Two-electron density-matrix bounds for singlet NiF⁺, (10e, 7o)

The bond length is set to 1.70 Å. H is the Coulomb Hamiltonian of 10 electrons in the 7 natural orbitals of a ¹A₁ CASSCF/cc-pVDZ solution, with 13 inner orbitals (7 a₁, 3 b₁, 3 b₂) kept full. This finite model is defined by its integrals in double precision, and its lower bounds say nothing about the continuum.

Orbitals (C2v labels; main atomic weights; outer means beyond the valence shells):
1 (b₁), 2 (b₂): Ni 3dπ
3 (a₁): σ; F 2p 83%, Ni 3d 11%
4 (a₁), 5 (a₂): Ni 3dδ
6 (a₁): Ni 3dσ
7 (a₁): partly outer σ

The determinant Φ with occupations |2222200⟩ lies at −1605.9515 hartree. E is H's lowest singlet eigenvalue, in millihartree (mEh) from there, and −E will be called the correlation energy. How closely does each positivity condition bound E, and what does it forbid?

Energy bounds are rounded outwards (lower ones down, upper ones up). The gaps and percentages that follow come from the printed numbers, and are rounded down where marked ≥.

⟨H⟩ is linear in the one- and two-electron density matrices (the moments), so its minimum under conditions that every state obeys is a lower bound, here certified in interval arithmetic. The minimizing moments are called the optimum. With annihilators a, occupations n = a†a and their total N, ⟨B†B⟩ ≥ 0 for any linear combination B of monomials aa (D), a†a† (Q) or a†a (G). For aaa (T1) or a†aa (T2), the three-electron terms cancel in ⟨B†B + BB†⟩ ≥ 0. The moments are spin-invariant, and obey the sum rules ⟨X(N − 10)⟩ = ⟨XS_z⟩ = 0 for X = 1 or a†a. So the 10 electrons form 15 singlet and 30 triplet pairs, and the 4 holes 3 and 3. The 215 distinct moments fill blocks of these sizes.
operators | A₁ | A₂ | B₁ | B₂
D, Q, spin 0 | 13 | 5 | 5 | 5
D, Q, spin 1 | 6 | 5 | 5 | 5
G, spin 0 | 19 | 10 | 10 | 10
G, spin 1 | 19 | 10 | 10 | 10
T1, spin 1/2 | 34 | 26 | 26 | 26
T1, spin 3/2 | 5 | 10 | 10 | 10
T2, spin 1/2 | 106 | 79 | 79 | 79
T2, spin 3/2 | 39 | 36 | 36 | 36

H couples Φ by V = 43 mEh to a function with occupations |2222020⟩ that lies Δ = 102 above it, so those two alone reach about Δ/2 − √(V² + Δ²/4) = −16. Full CI (61 ¹A₁ functions) gives a state Ψ with the leading weights |2222200⟩ 0.860, |2222020⟩ 0.062, |2220220⟩ 0.062, |2202202⟩ 0.0054, |2202211⟩ 0.0051, |2202220⟩ 0.0024 and occupations 1.998, 1.998, 1.972, 1.875, 1.875, 0.263, 0.019. Ψ proves E ≤ −50.7979 and is numerically exact, so a lower bound's gap to that is its own slack. Among cheaper upper bounds, CISD (24 functions) gives −48.5 and CISDT (44 functions) gives −48.89.

In the ladder, Pauli caps each spin orbital at one electron. An eigenvalue is the least value of a condition's mean square over B with coefficients of norm 1, and the last column has those below −10⁻⁵ of the next two conditions, at each optimum.
conditions | E ≥ | gap | gap over −E | seconds | eigenvalues
D | −6096 | 6045.2021 | 11900% | 0.02 | Q −4.0, G −14
D+Pauli | −2313 | 2262.2021 | 4453% | 0.02 | Q −1.0, G −6.0
DQ | −56.92 | 6.1221 | 12% | 0.04 | G −0.039, T1 −0.021
DG | −164.1 | 113.3021 | 223% | 0.05 | Q −0.60, T1 −0.60
DQG | −51.451 | 0.6531 | 1.3% | 0.07 | T1 −0.0020, T2 −0.0044
DQG+T1 | −50.8926 | 0.0947 | 0.19% | 0.2 | T2 −0.00049
DQG+T2 | −50.8134 | 0.0155 | 0.031% | 1.0 | T1 −0.00002
DQG+T1+T2 | −50.8088 | 0.0109 | 0.021% | 1.2 | –

D alone lets orbital 3 [σ] hold 4.50 electrons, and Pauli closes 63% of the D gap.

The D+Pauli optimum violates Q, for example on orbital 4 [Ni 3dδ]. For B = a†₄↑a†₄↓, B†B = (1−n₄↑)(1−n₄↓) = 1 − n₄↑ − n₄↓ + n₄↑n₄↓ has the mean 0.063 in Ψ, but −1.000 in that optimum. In all, Q closes 99.7% of the D+Pauli gap. Imposing this inequality alone gives E ≥ −2298, or 0.7% of the gain from Q.

The DQ optimum violates G, for example on orbitals 6 [Ni 3dσ] and 7 [partly outer σ]. For B = a†₆↑a₇↓, B†B = (1−n₆↑)n₇↓ = n₇↓ − n₆↑n₇↓ has the mean 0.005 in Ψ, but −0.034 in that optimum. In all, G closes 89% of the DQ gap. Imposing this inequality alone gives E ≥ −55.82, or 20% of the gain from G. All of G on these 2 orbitals gives E ≥ −55.13, or 33% of that gain.

The DG optimum violates Q, for example on orbitals 1 [Ni 3dπ] and 6 [Ni 3dσ]. Take B₁ = a†₆↑a†₆↓ and B₂ = a†₁↑a†₁↓.
rounded mean of | Ψ | DG
B₁†B₁ = (1−n₆↑)(1−n₆↓) = 1 − n₆↑ − n₆↓ + n₆↑n₆↓ | 0.866 | 0.249
B₂†B₂ = (1−n₁↑)(1−n₁↓) = 1 − n₁↑ − n₁↓ + n₁↑n₁↓ | 0.001 | −0.036
B₁†B₂ = a₆↓a₆↑a†₁↑a†₁↓ = a†₁↑a†₁↓a₆↓a₆↑ | −0.027 | −0.244
The last column's −0.036 for B₂ is already impossible, and the cross term makes it worse. For B = B₁ + B₂, ⟨B†B⟩ = 0.249 − 0.036 − 2×0.244 = −0.275, against 0.813 in Ψ. In all, Q closes 99.4% of the DG gap. Imposing this 2×2 block alone gives E ≥ −161.6, or 2.2% of the gain from Q. All of Q on these 2 orbitals gives E ≥ −161.6, or 2.2% of that gain.

The DQG optimum violates T1, for example on orbitals 3 [σ], 6 [Ni 3dσ] and 7 [partly outer σ]. Take B₁ = a₇↑a₆↓a₆↑, B₂ = a₇↓a₇↑a₆↑ and B₃ = a₇↑a₃↓a₃↑ (braces are anticommutators).
rounded mean of | Ψ | DQG
{B₁†, B₁} = n₆↑n₆↓n₇↑ + (1−n₆↑)(1−n₆↓)(1−n₇↑) = 1 − n₆↑ − n₆↓ − n₇↑ + n₆↑n₆↓ + n₆↑n₇↑ + n₆↓n₇↑ | 0.8613 | 0.8640
{B₂†, B₂} = n₆↑n₇↑n₇↓ + (1−n₆↑)(1−n₇↑)(1−n₇↓) | 0.8613 | 0.8637
{B₃†, B₃} = n₃↑n₃↓n₇↑ + (1−n₃↑)(1−n₃↓)(1−n₇↑) | 0.0053 | 0.0045
{B₁†, B₂} = −[n₆↑n₇↑ − (1−n₆↑)(1−n₇↑)]a†₆↓a₇↓ = (1 − n₆↑ − n₇↑)a†₆↓a₇↓ | −0.0001 | −0.0006
{B₁†, B₃} = [n₇↑ + (1−n₇↑)]a†₆↑a†₆↓a₃↓a₃↑ = a†₆↑a†₆↓a₃↓a₃↑ | −0.0455 | −0.0512
{B₂†, B₃} = −[n₇↑ + (1−n₇↑)]a†₆↑a†₇↓a₃↓a₃↑ = −a†₆↑a†₇↓a₃↓a₃↑ | 0.0472 | 0.0433
For B = B₁ − B₂ + 16B₃, the last column gives ⟨B†B + BB†⟩ = 0.8640 + 0.8637 + 256×0.0045 + 2×0.0006 − 32×0.0512 − 32×0.0433 = −0.1431, against 0.1132 in Ψ. In all, T1 closes 85% of the DQG gap. Imposing this 3×3 block alone gives E ≥ −51.349, or 18% of the gain from T1. All of T1 on these 3 orbitals gives E ≥ −50.9732, or 86% of that gain.

The DQG optimum violates T2, for example on orbitals 3 [σ], 6 [Ni 3dσ] and 7 [partly outer σ]. Take B₁ = a†₃↓a₇↑a₆↑ and B₂ = a†₆↓a₇↑a₃↑.
rounded mean of | Ψ | DQG
{B₁†, B₁} = (1−n₃↓)n₆↑n₇↑ + n₃↓(1−n₆↑)(1−n₇↑) = n₃↓ − n₃↓n₆↑ − n₃↓n₇↑ + n₆↑n₇↑ | 0.8612 | 0.8640
{B₂†, B₂} = n₃↑(1−n₆↓)n₇↑ + (1−n₃↑)n₆↓(1−n₇↑) | 0.0024 | 0.0015
{B₁†, B₂} = −[n₇↑ + (1−n₇↑)]a†₆↑a†₆↓a₃↓a₃↑ = −a†₆↑a†₆↓a₃↓a₃↑ | 0.0455 | 0.0512
For B = B₁ − 12B₂, the last column gives ⟨B†B + BB†⟩ = 0.8640 + 144×0.0015 − 24×0.0512 = −0.1488, against 0.1148 in Ψ. In all, T2 closes 98% of the DQG gap. Imposing this 2×2 block alone gives E ≥ −51.388, or 9.9% of the gain from T2. All of T2 on these 3 orbitals gives E ≥ −50.9955, or 71% of that gain.

The DQG+T1 optimum violates T2, for example on orbitals 3 [σ], 6 [Ni 3dσ] and 7 [partly outer σ]. Take B₁ = a†₃↓a₇↑a₆↑, B₂ = a†₇↓a₆↑a₃↑ and B₃ = a†₇↓a₇↑a₃↑.
rounded mean of | Ψ | DQG+T1
{B₁†, B₁} = (1−n₃↓)n₆↑n₇↑ + n₃↓(1−n₆↑)(1−n₇↑) = n₃↓ − n₃↓n₆↑ − n₃↓n₇↑ + n₆↑n₇↑ | 0.86125 | 0.86008
{B₂†, B₂} = n₃↑n₆↑(1−n₇↓) + (1−n₃↑)(1−n₆↑)n₇↓ | 0.13036 | 0.13156
{B₃†, B₃} = n₃↑n₇↑(1−n₇↓) + (1−n₃↑)(1−n₇↑)n₇↓ | 0.00284 | 0.00275
{B₁†, B₂} = [n₆↑ + (1−n₆↑)]a†₇↑a†₇↓a₃↓a₃↑ = a†₇↑a†₇↓a₃↓a₃↑ | −0.07858 | −0.07843
{B₁†, B₃} = −[n₇↑ + (1−n₇↑)]a†₆↑a†₇↓a₃↓a₃↑ = −a†₆↑a†₇↓a₃↓a₃↑ | 0.04720 | 0.04720
{B₂†, B₃} = [n₃↑(1−n₇↓) − (1−n₃↑)n₇↓]a†₆↑a₇↑ = (n₃↑ − n₇↓)a†₆↑a₇↑ | −0.00990 | −0.00981
For B = B₁ − B₂ − 19B₃, the last column gives ⟨B†B + BB†⟩ = 0.86008 + 0.13156 + 361×0.00275 + 2×0.07843 − 38×0.04720 − 38×0.00981 = −0.02513, against 0.00421 in Ψ. In all, T2 closes 88% of the DQG+T1 gap. Imposing this 3×3 block alone gives E ≥ −50.8733, or 23% of the gain from T2. All of T2 on these 3 orbitals gives E ≥ −50.8467, or 55% of that gain.

The optima's moments, here and above, are uncertified. In this selection, n with no arrow counts both spins, and S is an orbital's spin.
rounded mean of | Ψ | DQG+T1+T2 | DQG+T1 | DQG | DQ
n₁, n₂ | 1.998 | 1.998 | 1.998 | 1.998 | 1.957
n₃ | 1.972 | 1.972 | 1.972 | 1.971 | 1.966
n₄, n₅ | 1.875 | 1.875 | 1.874 | 1.873 | 1.898
n₆ | 0.263 | 0.263 | 0.265 | 0.265 | 0.286
n₇ | 0.019 | 0.019 | 0.019 | 0.022 | 0.039
a†₆↑a†₆↓a₄↓a₄↑ | −0.232 | −0.232 | −0.233 | −0.233 | −0.216
a†₇↑a†₇↓a₃↓a₃↑ | −0.079 | −0.079 | −0.078 | −0.082 | −0.088
a†₅↑a†₅↓a₄↓a₄↑ | 0.063 | 0.063 | 0.063 | 0.063 | 0.057
S₆·S₇ | −0.004 | −0.004 | −0.004 | −0.004 | −0.056

So −50.8088 ≤ E ≤ −50.7979. CISD provably holds at least 48.5/51.451 ≥ 94.2% of the correlation energy by DQG, and 48.5/50.8088 ≥ 95.4% by DQG+T1+T2.